Magnetization steps of spins 1/2 on a closed ladder of 7 rungs with crossed diagonals

All 14 sites have spin s = 1/2. H = Σ J Sᵢ·Sⱼ over 35 bonds:
J = 3 on 1–8, 2–9, 3–10, 4–11, 5–12, 6–13, 7–14
J = 1 on the path 1–2–…–14, 1–7, 1–9, 1–14, 2–8, 2–10, 3–9, 3–11, 4–10, 4–12, 5–11, 5–13, 6–12, 6–14, 7–13, 8–14
Bound the lowest energy E(S) of each total spin. With M the total Sᶻ, which M are provably the ground state's in H − hM?

Bounds on E(S) are rounded outwards (lower ones down, upper ones up). Gaps, steps and percentages come from the printed numbers.

The polarized state has E(7) = 28×0.25 + 7×0.75 = 12.25. A magnon Σ uᵢS⁻ᵢ lowers this by ε if εuᵢ = Σⱼ J sⱼ(uᵢ − uⱼ). Here Σⱼ J sⱼ is 3.5 on every site, which leads to ε(ε − 5)⁷(ε³ − 7ε² + 14ε − 7)² = 0. The largest ε is 5 (7-fold). Magnons are bosons whose hard cores and SᶻSᶻ repulsion (J > 0) only raise the energy, so E(7 − k) ≥ 12.25 − 5k, and ε is the saturation field. A mode with this ε has u = 1 on {1} and −1 on {8}, and 0 elsewhere. Others live on {3,10} and {5,12}. No bond joins these sets, so the bound is attained for k ≤ 3, and M jumps by at least 3 at h = 5.

For S = 3, split H − 3M into solvable pieces and their symmetry images, whose minima add up to a lower bound. S(A) sums the spins on the sites A, and a ⊗ b → c gives the sizes of two spins and of their sum. M′ is a piece's own M:
  S₁·S₈ − M′ is least at 1/2 ⊗ 1/2 → 0: −0.75 − 1×0 = −0.75; likewise S₂·S₉, S₃·S₁₀, S₄·S₁₁, S₅·S₁₂, S₆·S₁₃ and S₇·S₁₄
  0.5 S(1,2,8,9)² − M′ is least at spin 0: 0.5×0 − 1×0 = 0 [7 images]
Bonds in several pieces get their full J: 3×1 = 3 on 1–8 (and bonds equivalent by symmetry). The pieces' fields total 3×1 = 3 on every site. Subtract the squares' s(s+1) terms, 10.5. The sum is −7×0.75 − 10.5 = −15.75, so at M = S, E(S) ≥ −15.75 + 3S.

A moment bound minimizes ⟨H⟩ requiring only ⟨O†O⟩ ≥ 0 for spin polynomials O of a given degree (at degree 3, scalars and vectors on connected sites), and that S² acts as S(S+1) in the moments used. From degree 2 it also uses two facts about a sector's lowest state: ⟨[H, Sᵢ·Sⱼ×Sₖ]⟩ = 0, and ⟨[O, [H, O]]⟩ ≥ 0 for O = Σ c Sᵢ·Sⱼ. At S = 3 the sizes are 4 (<0.1 s), 40 (<0.1 s) and 107 (0.2 s) moments. Certified bounds on E(S), with the pieces retuned for each S:
S | multiplets | magnons ≥ | pieces ≥ | degree 1 ≥ | degree 2 ≥ | degree 3 ≥ | trial ≤
6 | 13 | 7.250 | 7.250 | −0.751 | 6.868 | 7.244 | 7.250
5 | 77 | 2.250 | 2.250 | −5.036 | 1.736 | 2.204 | 2.250
4 | 273 | −2.750 | −2.750 | −8.608 | −2.934 | −2.765 | −2.750
3 | 637 | −7.750 | −6.750 | −11.465 | −6.890 | −6.868 | −6.749
2 | 1001 | −12.750 | −9.750 | −13.608 | −10.045 | −9.974 | −9.749
1 | 1001 | −17.750 | −12.750 | −15.036 | −12.812 | −12.751 | −12.749
0 | 429 | −22.750 | −15.750 | −15.751 | −15.751 | −15.751 | −15.749

Relative to the spectrum's width, about 12.25 + 15.749 = 27.999, the worst gaps to the trial energies are 25% for magnons (at S = 0), mere rounding for pieces, 29% for degree 1 (at S = 6), 1.8% for degree 2 (at S = 5) and 0.80% for degree 3 (at S = 2).

M = S is lowest wherever its trial energy − hS is below the lower bound − hS′ of every other spin S′. That proves these steps below saturation:
  M = 0 between h = 0 and −12.75 + 15.749 = 2.999
  M = 3 between h = −6.749 + 9.75 = 3.001 and −2.75 + 6.749 = 3.999
  M = 4 between h = −2.75 + 6.75 = 4 and 2.25 + 2.75 = 5
The widest of these, at M = 0, spans 60% of the saturation field. The table leaves M = 1 and 2 undecided.